The vorticity at which a superconducting ring nucleates in a non-uniform field

The linearized Ginzburg–Landau operator H = (−i∇ − A)² acts on the continuum ring 1/2 < r < 1, with ∂ψ/∂r = 0 at r = 1/2 and ∂ψ/∂r = −2ψ at r = 1. The field is B = 14 − 4r², in the hole too, plus a line of 0.25 flux quanta at the centre, so A_φ = 0.25/r + 7r − r³. Which angular factor e^(imφ) has the lowest level E, and what is E?

Bounds are rounded outwards (lower ones down, upper ones up). Gaps come from the printed numbers.

The enclosed flux is Φ = 0.25 + 7r² − r⁴ quanta, and sector m has the potential (m − Φ)²/r². Since 1.9375 ≤ Φ ≤ 6.25, any m < 1 or m > 7 has a higher potential everywhere than the nearer of those two, and can't be lowest. Put r = 1/2 + ½x and call the radial function f(x). For f > 0 obeying the boundary conditions, a sector's lowest level lies within the range of Hf/f (Barta). When its numerator and denominator are expanded in x^j(1 − x)^(n − j), with n the larger degree, Hf/f is a weighted mean of the ratios of their coefficients. Numerical solutions suggest separating the sectors at 7.

m = 3: Hf = [−(256 + 512x + 256x²)f″ − (256 + 256x)f′ + (289 − 1768x + 1956x² + 2424x³ + 102x⁴ − 280x⁵ − 28x⁶ + 8x⁷ + x⁸)f]/(64 + 128x + 64x²), with f′(1) = −f(1) and f′(0) = 0.
  f = 13 − 4x² − 17x³ + 25x⁴ − 12x⁵ + 2x⁶, f′ = −8x − 51x² + 100x³ − 60x⁴ + 12x⁵,
  Hf/f = (5805 + 9272x + 16848x² − 44921x³ + 51263x⁴ − 51248x⁵ + 10282x⁶ + 33082x⁷ − 17741x⁸ − 2932x⁹ + 2724x¹⁰ − 41x¹¹ − 127x¹² + 4x¹³ + 2x¹⁴)/(832 + 1664x + 576x² − 1600x³ − 832x⁴ + 1344x⁵ + 192x⁶ − 512x⁷ + 128x⁸).
The ratios are 5805/832 ≈ 6.98, 90542/13312 ≈ 6.80, 665639/97920 ≈ 6.80, 2993491/437952 ≈ 6.84, 9131697/1328320 ≈ 6.87, 19948377/2887168 ≈ 6.91, 32149159/4636032 ≈ 6.93, 38775168/5588608 ≈ 6.94, 35119344/5087040 ≈ 6.90, 23766952/3484672 ≈ 6.82, 11863656/1771776 ≈ 6.70, 4266512/649920 ≈ 6.56, 1057968/163008 ≈ 6.49, 164496/25088 ≈ 6.56, 12272/1792 ≈ 6.85, all below 7.

m = 1: Hf = [−(256 + 512x + 256x²)f″ − (256 + 256x)f′ + (225 + 1560x + 3364x² + 2168x³ + 38x⁴ − 280x⁵ − 28x⁶ + 8x⁷ + x⁸)f]/(64 + 128x + 64x²).
  f = 5 − 7x² + 4x³, f′ = −14x + 12x²,
  Hf/f = (4709 + 12408x + 7053x² − 8396x³ − 17118x⁴ − 3120x⁵ + 8266x⁶ + 2152x⁷ − 919x⁸ − 168x⁹ + 25x¹⁰ + 4x¹¹)/(320 + 640x − 128x² − 640x³ + 64x⁴ + 256x⁵).
The ratios are 4709/320 ≈ 14.72, 64207/4160 ≈ 15.43, 390128/23872 ≈ 16.34, 1390426/79808 ≈ 17.42, 3212552/172736 ≈ 18.60, 5015656/254272 ≈ 19.73, 5350944/260032 ≈ 20.58, 3858160/185152 ≈ 20.84, 1817040/90368 ≈ 20.11, 522544/29056 ≈ 17.98, 80512/5632 ≈ 14.30, 4896/512 ≈ 9.56, all above 7.

m = 2: Hf = [−(256 + 512x + 256x²)f″ − (256 + 256x)f′ + (1 − 104x + 2660x² + 2296x³ + 70x⁴ − 280x⁵ − 28x⁶ + 8x⁷ + x⁸)f]/(64 + 128x + 64x²).
  f = 2 − 2x² + x³, f′ = −4x + 3x²,
  Hf/f = (1026 + 1328x + 3526x² + 2497x³ − 5284x⁴ − 2492x⁵ + 2100x⁶ + 646x⁷ − 222x⁸ − 44x⁹ + 6x¹⁰ + x¹¹)/(128 + 256x − 192x³ + 64x⁵).
The ratios are 1026/128 ≈ 8.02, 12614/1664 ≈ 7.58, 73236/9600 ≈ 7.63, 263281/32448 ≈ 8.11, 639568/71424 ≈ 8.95, 1079512/107584 ≈ 10.03, 1268960/113280 ≈ 11.20, 1025352/83520 ≈ 12.28, 553248/42368 ≈ 13.06, 188864/14144 ≈ 13.35, 36672/2816 ≈ 13.02, 3088/256 ≈ 12.06, all above 7.

m = 4: Hf = [−(256 + 512x + 256x²)f″ − (256 + 256x)f′ + (1089 − 3432x + 1252x² + 2552x³ + 134x⁴ − 280x⁵ − 28x⁶ + 8x⁷ + x⁸)f]/(64 + 128x + 64x²).
  f = 18 + 22x² − 71x³ + 78x⁴ − 59x⁵ + 40x⁶ − 19x⁷ + 4x⁸, f′ = 44x − 213x² + 312x³ − 295x⁴ + 240x⁵ − 133x⁶ + 32x⁷,
  Hf/f = (8338 + 13488x + 56990x² − 200327x³ + 411562x⁴ − 463687x⁵ + 181596x⁶ + 67143x⁷ − 66726x⁸ + 36982x⁹ − 24330x¹⁰ − 1333x¹¹ + 4342x¹² − 327x¹³ − 224x¹⁴ + 13x¹⁵ + 4x¹⁶)/(1152 + 2304x + 2560x² − 1728x³ − 2688x⁴ + 1664x⁵ + 128x⁷ + 384x⁸ − 704x⁹ + 256x¹⁰).
The ratios are 8338/1152 ≈ 7.238, 146896/20736 ≈ 7.084, 1259870/175360 ≈ 7.184, 6683053/921152 ≈ 7.255, 24305601/3352768 ≈ 7.249, 64425415/8943360 ≈ 7.204, 129272767/18053376 ≈ 7.161, 200678293/28100288 ≈ 7.142, 243349677/34061760 ≈ 7.144, 230662784/32252992 ≈ 7.152, 169859264/23781056 ≈ 7.143, 96046552/13516288 ≈ 7.106, 40957400/5809408 ≈ 7.050, 12798800/1827008 ≈ 7.005, 2781520/396864 ≈ 7.009, 376144/53248 ≈ 7.064, 23504/3328 ≈ 7.063, all above 7.

m = 5: Hf = [−(256 + 512x + 256x²)f″ − (256 + 256x)f′ + (2401 − 5096x + 548x² + 2680x³ + 166x⁴ − 280x⁵ − 28x⁶ + 8x⁷ + x⁸)f]/(64 + 128x + 64x²).
  f = 2 + 5x² − 8x³ + 3x⁴, f′ = 10x − 24x² + 12x³,
  Hf/f = (2242 − 5584x + 29485x² − 42400x³ + 38755x⁴ − 6832x⁵ − 19022x⁶ + 5328x⁷ + 2600x⁸ − 576x⁹ − 143x¹⁰ + 16x¹¹ + 3x¹²)/(128 + 256x + 448x² + 128x³ − 512x⁴ − 128x⁵ + 192x⁶).
The ratios are 2242/128 ≈ 17.52, 21320/1792 ≈ 11.90, 116033/11712 ≈ 9.91, 438570/46848 ≈ 9.36, 1172410/126400 ≈ 9.28, 2247952/240000 ≈ 9.37, 3140344/326336 ≈ 9.62, 3201680/318464 ≈ 10.05, 2334160/220608 ≈ 10.58, 1162304/105600 ≈ 11.01, 364624/33152 ≈ 11.00, 61856/6144 ≈ 10.07, 3872/512 ≈ 7.56, all above 7.

m = 6: Hf = [−(256 + 512x + 256x²)f″ − (256 + 256x)f′ + (4225 − 6760x − 156x² + 2808x³ + 198x⁴ − 280x⁵ − 28x⁶ + 8x⁷ + x⁸)f]/(64 + 128x + 64x²).
  f = 1 + 5x² − 4x³, f′ = 10x − 12x²,
  Hf/f = (1665 − 8296x + 31209x² − 38676x³ + 26458x⁴ + 14384x⁵ − 10270x⁶ − 2184x⁷ + 981x⁸ + 152x⁹ − 27x¹⁰ − 4x¹¹)/(64 + 128x + 384x² + 384x³ − 192x⁴ − 256x⁵).
The ratios are 1665/64 ≈ 26.02, 10019/832 ≈ 12.04, 39824/5184 ≈ 7.68, 143610/20160 ≈ 7.12, 394504/53184 ≈ 7.42, 765288/97856 ≈ 7.82, 1076768/126144 ≈ 8.54, 1120560/112704 ≈ 9.94, 838160/67840 ≈ 12.35, 417520/25984 ≈ 16.07, 121472/5632 ≈ 21.57, 15392/512 ≈ 30.06, all above 7.

m = 7: Hf = [−(256 + 512x + 256x²)f″ − (256 + 256x)f′ + (6561 − 8424x − 860x² + 2936x³ + 230x⁴ − 280x⁵ − 28x⁶ + 8x⁷ + x⁸)f]/(64 + 128x + 64x²).
  f = 1 + 9x² − 7x³, f′ = 18x − 21x²,
  Hf/f = (1953 − 11496x + 75853x² − 102679x³ + 51458x⁴ + 32164x⁵ − 18510x⁶ − 4122x⁷ + 1709x⁸ + 268x⁹ − 47x¹⁰ − 7x¹¹)/(64 + 128x + 640x² + 704x³ − 320x⁴ − 448x⁵).
The ratios are 1953/64 ≈ 30.52, 9987/832 ≈ 12.00, 68308/5440 ≈ 12.56, 384923/22784 ≈ 16.89, 1225704/64832 ≈ 18.91, 2377136/127232 ≈ 18.68, 3067840/172480 ≈ 17.79, 2787096/160000 ≈ 17.42, 1808784/98944 ≈ 18.28, 804432/38592 ≈ 20.84, 217536/8448 ≈ 25.75, 26544/768 ≈ 34.56, all above 7.

So the ground state has m = 3. Polynomials fitted to flatten Hf/f about the numerical energies, checked exactly, for it and for m = 4, which lies about 0.319 higher:
degree | E ≥ | E ≤ | m = 4 level ≥ | ≤ | E's gap/splitting | seconds
3 | 5.4 | 11.4 | 3 | 18 | 19 | 0.01
4 | 5.5 | 8.6 | 5.2 | 9.3 | 9.7 | 0.02
6 | 6.795 | 6.832 | 7.02 | 7.25 | 0.12 | 0.02
8 | 6.8081 | 6.8160 | 7.115 | 7.146 | 0.025 | 0.03
11 | 6.811884 | 6.811984 | 7.13031 | 7.13075 | 3.1e-4 | 0.04
15 | 6.81193332 | 6.81193358 | 7.1305273 | 7.1305288 | 8.2e-7 | 0.06

The candidate sectors' lowest levels are about 17.460 (m = 1), 10.059 (m = 2), 6.812 (m = 3), 7.131 (m = 4), 10.243 (m = 5), 15.462 (m = 6) and 22.437 (m = 7). The commutator bound H ≥ B would claim 10, which is false here: it omits a boundary term.

The lowest sector as B is scaled, with the flux line fixed:
factor | m | lower | upper
0.3 | 1 | 4.2868 | 4.2869
0.55 | 2 | 4.7610 | 4.7611
0.85 | 3 | 5.8537 | 5.8538
1 | 3 | 6.8119 | 6.8120
1.1 | 4 | 7.2233 | 7.2234